Temple's bound for BH⁵⁺ as a diatomic

Nuclei 1,2, of charges 5, 1, are fixed on the z axis at 0 and 2. An electron in ℝ³, at distances r₁, r₂ from them, has H = −½Δ − 5/r₁ − 1/r₂ in atomic units. We enclose its ground energy E from a trial function's mean ⟨H⟩ and variance σ².

Bounds are rounded outwards (lower ones down, upper ones up), and gaps come from the printed numbers. Each basis's ⟨H⟩ and Eckart's numerator are rounded up, and ρ and Eckart's denominator down.

The point group is C∞v, and no two sites are equivalent. The distances, which the sums use unrounded, are
site | to 1 | to 2 | others' charge/distance, summed | ⟨H⟩ in its 1s orbital
1 | 0 | 2 | 0.500 | −13.0
2 | 2 | 0 | 2.50 | −2.86

The ground state has no node, so the group leaves it unchanged, and all trial functions below are invariant too. If ρ is at most the next level of that symmetry, then ⟨(H−E)(H−ρ)⟩ ≥ 0, so E ≥ ⟨H⟩ − σ²/(ρ − ⟨H⟩) once ⟨H⟩ < ρ. Birman–Schwinger with N Sturmian shells on each of the 2 sites and a bounded tail certifies these floors under the first three such levels:
N | lowest | second | third | time
2 | −14.3 | −4.16 | −4.02 | 30 ms
4 | −13.6 | −3.96 | −3.67 | 20 ms
6 | −13.3 | −3.90 | −3.58 | 30 ms
8 | −13.2 | −3.88 | −3.55 | 30 ms
12 | −13.1 | −3.86 | −3.53 | 70 ms
20 | −13.02 | −3.849 | −3.511 | 0.3 s
So take ρ = −3.85.

As a first trial function u, add up
3e^(−2.5r₁²) + 10e^(−12r₁²) + 8e^(−80r₁²).
With T = −½Δ and V = T − H, normalized u has ⟨T⟩ = 11.60, ⟨V⟩ = 24.47, ‖Tu‖² = 533, 2⟨Tu,Vu⟩ = 1369 and ⟨V²⟩ = 1137. So ⟨H⟩ is in [−12.88, −12.87] and σ² = ‖Hu‖² − ⟨H⟩² ≈ 533 − 1369 + 1137 − 166, from unrounded integrals, is at most 136, which gives E ≥ −12.88 − 136/9.02 ≥ −28.0.

Now give each site Gaussians with exponents 0.6×2.5ʲ, j = 0–31 for s, 1–10 for p, 1–6 for d and 2–4 for f, and keep their combinations of that symmetry; the interval integrals take 1.2 s. Temple uses the Ritz vector, and Lehmann's bound is Temple's maximized over the basis, which grows in j or in angular momentum, whichever gives the smaller σ². The split is the percentage of σ² within 0.025 of a site, from 0.025 to 0.25, and beyond 0.25 (uncertified).
basis | size | ⟨H⟩ | σ² ≤ | split | Temple | Lehmann | its gap/(−E)
s, j≤3 | 8 | −11.88 | 158 | 41/52/7 | −31.6 | −14.7 | 22%
s, j≤6 | 14 | −12.96 | 115 | 88/12/<1 | −25.6 | −14.6 | 13%
s, j≤10 | 22 | −12.99 | 22.8 | 100/<1/<1 | −15.5 | −14.1 | 8.5%
s, j≤15 | 32 | −12.999 | 2.39 | 100/<1/<1 | −13.27 | −13.23 | 1.8%
s, j≤20 | 42 | −12.9999 | 0.247 | 98/<1/2 | −13.027 | −13.027 | 0.21%
s, j≤25 | 52 | −12.99998 | 0.0289 | 85/2/13 | −13.0032 | −13.0031 | 0.024%
s, j≤31 | 64 | −12.999986 | 0.00600 | 27/10/63 | −13.00065 | −13.00062 | 0.0049%
sp, j≤31 | 84 | −13.000206 | 0.00352 | 46/9/45 | −13.00060 | −13.00058 | 0.0029%
spd, j≤31 | 96 | −13.000213 | 0.00339 | 48/9/43 | −13.00059 | −13.00057 | 0.0027%
spdf, j≤31 | 102 | −13.000213 | 0.00339 | 48/9/43 | −13.00059 | −13.00057 | 0.0027%
In the last row Temple's bound is 0.00339/9.15 ≈ 0.00037 under ⟨H⟩, and beats the Sturmian floor −13.02.

Raising the top exponent from 558794 to 5.5×10⁷ divides σ² by 9.7 and lifts Temple's bound by 0.24, while the unrounded ⟨H⟩ moves by 2×10⁻⁷. A missing cusp costs variance in proportion to (charge × ψ)² at the site. The best ψ has |ψ| = 6.3 at {1} and |ψ| = 0.00052 at {2}, which, counting every site, predicts shares of 100% and <1%; within 0.025 of the sites, the row s, j≤15 has 100% and <1%. In the row s, j≤3, Lehmann's vector cuts Temple's error, measured from −13.000213, 11-fold although only 17% of it is the wanted state; 47% is the last row's second Ritz state, at −3.79.

Leaving out some of the 102 functions moves the two unrounded bounds as follows:
left out | ⟨H⟩ rises by | Lehmann falls by
j>10 | 0.00015 | 0.71
exponents up to 1.5 | 0.023 | 0.0059
p | 0.00021 | 4.5×10⁻⁵
d | 7.1×10⁻⁶ | 5.2×10⁻⁶
f | 5.3×10⁻⁷ | 4.9×10⁻⁷
those on {1} | 9.9 | no bound is left
those on {2} | 5.7×10⁻⁷ | 3.4×10⁻⁷

With ρ = −4.16 from N = 2, Temple's last gap would be 0.00038 in place of 0.00037. Lehmann's method with two levels under ρ = −3.52 gives E ≥ −13.00056. Its floor for the second level of this symmetry is no better than the Sturmian one, which, with the second Ritz value, puts that level in [−3.849, −3.792], which is [9.151, 9.209] above E. By Eckart's inequality, at most (⟨H⟩ − E)/(ρ − E) ≤ 0.00035/9.15 ≤ 3.9×10⁻⁵ of the last Ritz vector's squared norm lies outside the true state. Altogether −13.00056 ≤ E ≤ −13.000213.